Uncertainty principles compared for a linear-plus-quadratic potential in two dimensions

(a) A particle in two dimensions has H = −∇² + V with V = 9r² + r/4 (ħ²/2m = 1). E₀ is its lowest energy with angular momentum ℓ = 1. Find which inequalities for the kinetic energy T bound E₀, and how well.
(b) As in (a), with ℓ = 2.
(c) As in (a), with ℓ = 3.

Bounds are rounded outwards (lower ones down, upper ones up). Gaps and percentages come from the rounded numbers as printed.

(a) Writing ψ = re^(iθ)f(r) makes f a radial function in 4 dimensions, with ∇²f = f″ + 3f′/r and weight r³.

The radial field r^q has divergence (q + 3)r^(q − 1), so Cauchy–Schwarz gives 4T⟨r^(2q)⟩ ≥ (q + 3)²⟨r^(q − 1)⟩². The power means ⟨r^k⟩^(1/k) grow with k.

Hardy, q = −1. T ≥ ⟨1/r²⟩, so H ≥ U = 9r² + r/4 + 1/r², and
  r²(U − 73/12) = 9r⁴ + r³/4 − 73r²/12 + 1 = (r − 7/12)²(9r² + 43r/4 + 2687/1152) + (1225/1152)(r − 37/84)² ≥ 0
gives E₀ ≥ 73/12 > 6.0833.

Coulomb, q = 0. With s = 1/⟨1/r⟩, T ≥ 9/(4s²), while ⟨r²⟩ ≥ s² and ⟨r⟩ ≥ s. So ⟨H⟩ ≥ F = 9s² + s/4 + 9/(4s²), and
  s²(F − 9) = 9s⁴ + s³/4 − 9s² + 9/4 = (s − 2/3)²(9s² + 49s/4 + 29/33) + (27/11)(s − 47/54)² ≥ 0
gives E₀ ≥ 9.

Intermediate, q = 1/2. With s = ⟨r⟩, ⟨1/√r⟩² ≥ 1/s and T ≥ 49/(16s²), while ⟨r²⟩ ≥ s² and ⟨r⟩ = s. So ⟨H⟩ ≥ F = 9s² + s/4 + 49/(16s²), and
  s²(F − 32/3) = 9s⁴ + s³/4 − 32s²/3 + 49/16 = (s − 3/4)²(9s² + 55s/4 + 1885/768) + (625/256)(s − 83/100)² ≥ 0
gives E₀ ≥ 32/3 > 10.6666.

Heisenberg, q = 1. With s = √⟨r²⟩, T ≥ 4/s². But ⟨r⟩ ≤ s points the wrong way for r/4, so the minimum of 9s² + s/4 + 4/s², about 12.20, is not shown to be a bound.

Upper bound. The mean energy of any trial state is at least E₀. The state f = e^(−a²r²/2) has ⟨rⁿ⁺²⟩/⟨rⁿ⟩ = (n + 4)/(2a²) and ⟨r⟩ = 3√π/(4a), and kinetic energy 2a². So ⟨H⟩ = 2a² + 18/a² + 3√π/(16a), which has a minimum near a = 1.74, and a = 7/4 gives E₀ ≤ 49/8 + 288/49 + 3√π/28 < 12.1925.

So 10.6666 ≤ E₀ ≤ 12.1925, a gap of 13% of the height above the bottom of the well. Numerically (uncertified) E₀ ≈ 12.19148. On the same scale the lower bounds 6.0833, 9.0000 and 10.6666 miss it by 50%, 26% and 13%, and the upper by 0.0084%.

(b) Writing ψ = r²e^(2iθ)f(r) makes f a radial function in 6 dimensions, with ∇²f = f″ + 5f′/r and weight r⁵.

The radial field r^q has divergence (q + 5)r^(q − 1), so Cauchy–Schwarz gives 4T⟨r^(2q)⟩ ≥ (q + 5)²⟨r^(q − 1)⟩².

Hardy, q = −1. T ≥ 4⟨1/r²⟩, so H ≥ U = 9r² + r/4 + 4/r², and
  r²(U − 73/6) = 9r⁴ + r³/4 − 73r²/6 + 4 = (r − 4/5)²(9r² + 293r/20 + 137/50) + (208/75)(r − 9/10)² ≥ 0
gives E₀ ≥ 73/6 > 12.1666.

Coulomb, q = 0. With s = 1/⟨1/r⟩, T ≥ 25/(4s²), while ⟨r²⟩ ≥ s² and ⟨r⟩ ≥ s. So ⟨H⟩ ≥ F = 9s² + s/4 + 25/(4s²), and
  s²(F − 15) = 9s⁴ + s³/4 − 15s² + 25/4 = (s − 7/8)²(9s² + 16s + 16/5) + (931/320)(s − 8/7)² ≥ 0
gives E₀ ≥ 15.

Intermediate, q = 1/2. With s = ⟨r⟩, ⟨1/√r⟩² ≥ 1/s and T ≥ 121/(16s²), while ⟨r²⟩ ≥ s² and ⟨r⟩ = s. So ⟨H⟩ ≥ F = 9s² + s/4 + 121/(16s²), and
  s²(F − 33/2) = 9s⁴ + s³/4 − 33s²/2 + 121/16 = (s − 11/12)²(9s² + 67s/4 + 8063/2688) + (3267/896)(s − 127/108)² ≥ 0
gives E₀ ≥ 33/2 = 16.5.

Heisenberg, q = 1. With s = √⟨r²⟩, T ≥ 9/s². But ⟨r⟩ ≤ s points the wrong way for r/4, so the minimum of 9s² + s/4 + 9/s², about 18.25, is not shown to be a bound.

Upper bound. The state f = e^(−a²r²/2) has ⟨rⁿ⁺²⟩/⟨rⁿ⟩ = (n + 6)/(2a²) and ⟨r⟩ = 15√π/(16a), and kinetic energy 3a². So ⟨H⟩ = 3a² + 27/a² + 15√π/(64a), which has a minimum near a = 1.74, and a = 7/4 gives E₀ ≤ 147/16 + 432/49 + 15√π/112 < 18.2413.

So 16.5000 ≤ E₀ ≤ 18.2413, a gap of 9.5% of the height above the bottom of the well. Numerically (uncertified) E₀ ≈ 18.23944. On the same scale the lower bounds 12.1666, 15.0000 and 16.5000 miss it by 33%, 18% and 9.5%, and the upper by 0.010%.

(c) Writing ψ = r³e^(3iθ)f(r) makes f a radial function in 8 dimensions, with ∇²f = f″ + 7f′/r and weight r⁷.

The radial field r^q has divergence (q + 7)r^(q − 1), so Cauchy–Schwarz gives 4T⟨r^(2q)⟩ ≥ (q + 7)²⟨r^(q − 1)⟩².

Hardy, q = −1. T ≥ 9⟨1/r²⟩, so H ≥ U = 9r² + r/4 + 9/r², and
  r²(U − 18) = 9r⁴ + r³/4 − 18r² + 9 = (r − 1)²(9r² + 18r + 9) + r³/4 ≥ 0
gives E₀ ≥ 18.

Coulomb, q = 0. With s = 1/⟨1/r⟩, T ≥ 49/(4s²), while ⟨r²⟩ ≥ s² and ⟨r⟩ ≥ s. So ⟨H⟩ ≥ F = 9s² + s/4 + 49/(4s²), and
  s²(F − 127/6) = 9s⁴ + s³/4 − 127s²/6 + 49/4 = s(s − 13/12)²(9s + 79/4) + (177/16)(s − 21/20)² + 151s/2880 + 343/6400 ≥ 0
gives E₀ ≥ 127/6 > 21.1666.

Intermediate, q = 1/2. With s = ⟨r⟩, ⟨1/√r⟩² ≥ 1/s and T ≥ 225/(16s²), while ⟨r²⟩ ≥ s² and ⟨r⟩ = s. So ⟨H⟩ ≥ F = 9s² + s/4 + 225/(16s²), and
  s²(F − 91/4) = 9s⁴ + s³/4 − 91s²/4 + 225/16 = (s − 9/8)²(9s² + 41s/2 + 1751/304) + (7569/1216)(s − 121/116)² ≥ 0
gives E₀ ≥ 91/4 = 22.75.

Heisenberg, q = 1. With s = √⟨r²⟩, T ≥ 16/s². But ⟨r⟩ ≤ s points the wrong way for r/4, so the minimum of 9s² + s/4 + 16/s², about 24.29, is not shown to be a bound.

Upper bound. The state f = e^(−a²r²/2) has ⟨rⁿ⁺²⟩/⟨rⁿ⟩ = (n + 8)/(2a²) and ⟨r⟩ = 35√π/(32a), and kinetic energy 4a². So ⟨H⟩ = 4a² + 36/a² + 35√π/(128a), which has a minimum near a = 1.74, and a = 7/4 gives E₀ ≤ 49/4 + 576/49 + 5√π/32 < 24.2821.

So 22.7500 ≤ E₀ ≤ 24.2821, a gap of 6.3% of the height above the bottom of the well. Numerically (uncertified) E₀ ≈ 24.27940. On the same scale the lower bounds 18.0000, 21.1666 and 22.7500 miss it by 26%, 13% and 6.3%, and the upper by 0.011%.